Smearing bounds for a quantum plasma of two species

Point charges Z fill space on a rigid background of charge density −3/(4πr_s³), with Coulomb forces, in Hartree units. We bound the ground-state energy per particle, ε, at r_s = 0.03, 0.2, 1.5 and 4.

Species | Fixed share | Z | Mass | Statistics
A | 0.6 | 1 | 1 | Bose
B | 0.4 | 4 | 8 | Fermi, four flavours

Bounds are rounded outwards (lower ones down, upper ones up) unless marked ≈, and each species' trial energy is rounded up. Gaps come from the printed numbers.

Following Lieb and Narnhofer, smear each charge over a radius R, with a share Q(y) of it within yR. By Newton's theorem that lowers the repulsion, and with the self-energies Z²α/R added the electrostatic energy is positive. Here α = (1 + ∫₀¹Q²/y² dy)/2. The background costs ZβR²/(2r_s³) more, with β = ∫₀¹y² dQ. The best R = r_s∛(Zα/β) bounds the potential energy by −cZ^(5/3)/r_s, where c = (3/2)∛(α²β).

(a) The density ∝ y²(1 + 4y)(1 − y) has Q = (14/9)y⁵ + (35/9)y⁶ − (40/9)y⁷, so Q²/y² = (196/81)y⁸ + (980/81)y⁹ + (35/27)y¹⁰ − (2800/81)y¹¹ + (1600/81)y¹². Then 2α = 1 + 196/729 + 98/81 + 35/297 − 700/243 + 1600/1053 = 128786/104247, and β = 10/9 + 35/12 − 280/81 = 185/324. So ∛(α/β) = 1.027 and c ≤ 0.9026.

(b) The density ∝ y³(1 + 2y) has Q = (7/19)y⁶ + (12/19)y⁷, so Q²/y² = (49/361)y¹⁰ + (168/361)y¹¹ + (144/361)y¹². Then 2α = 1 + 49/3971 + 14/361 + 144/4693 = 55846/51623, and β = 21/76 + 28/57 = 175/228. So ∛(α/β) = 0.8899 and c ≤ 0.9118.

(c) The density ∝ (1 + 2y²)(1 − y⁴)/y² has Q = (105/124)y + (35/62)y³ − (21/124)y⁵ − (15/62)y⁷, so Q²/y² = 11025/15376 + (3675/3844)y² + (245/7688)y⁴ − (1155/1922)y⁶ − (3759/15376)y⁸ + (315/3844)y¹⁰ + (225/3844)y¹². Then 2α = 1 + 11025/15376 + 1225/3844 + 49/7688 − 165/1922 − 1253/46128 + 315/42284 + 225/49972 = 800222/412269, and β = 35/124 + 21/62 − 15/124 − 35/186 = 29/93. So ∛(α/β) = 1.460 and c ≤ 0.9971.

The uniform ball has α = β = 3/5 and c = 9/10, the best of these. Here ⟨Z^(5/3)⟩ = 0.6 + 0.4 × 10.0794 = 4.63176, which one radius for all would raise to ∛(⟨Z²⟩²⟨Z⟩) = ∛(7² × 2.2) = 4.75926. Ideal Fermi seas bound the kinetic energy by (0.4 × 0.0279249)/r_s² ≈ 0.0111700/r_s². From above, fermions take the best of a Fermi sea, a polarized one and a polarized determinant of Gaussians on a bcc lattice while bosons take a Bogoliubov state or a bcc crystal of Gaussians. The species are either mixed but independent, or apart in neutral domains, and the table has each one's energy per particle.

r_s | 0.03 | 0.2 | 1.5 | 4
ε ≥, uniform balls of one radius | −130.4 | −21.14 | −2.851 | −1.071
ε ≥, (a) | −127.0 | −20.63 | −2.783 | −1.045
ε ≥, (b) | −128.4 | −20.84 | −2.811 | −1.056
ε ≥, (c) | −141.6 | −22.82 | −3.074 | −1.154
ε ≥, uniform balls with R ∝ ∛Z | −126.6 | −20.57 | −2.775 | −1.042
A mixed | −3.7 (Bogoliubov) | −0.80 (Bogoliubov) | −0.137 (Bogoliubov) | −0.054 (Bogoliubov)
B mixed | −96.2 (polarized) | −30.49 (crystal) | −4.921 (crystal) | −1.917 (crystal)
ε ≤, mixed | −40.7 | −12.67 | −2.050 | −0.799
A apart | −5.2 (Bogoliubov) | −1.16 (Bogoliubov) | −0.204 (Bogoliubov) | −0.082 (Bogoliubov)
B apart | −97.2 (polarized) | −33.29 (crystal) | −5.440 (crystal) | −2.124 (crystal)
ε ≤, apart | −42.0 | −14.01 | −2.298 | −0.898
best gap/(0.9⟨Z^(5/3)⟩/r_s) | 61% | 31% | 17% | 14%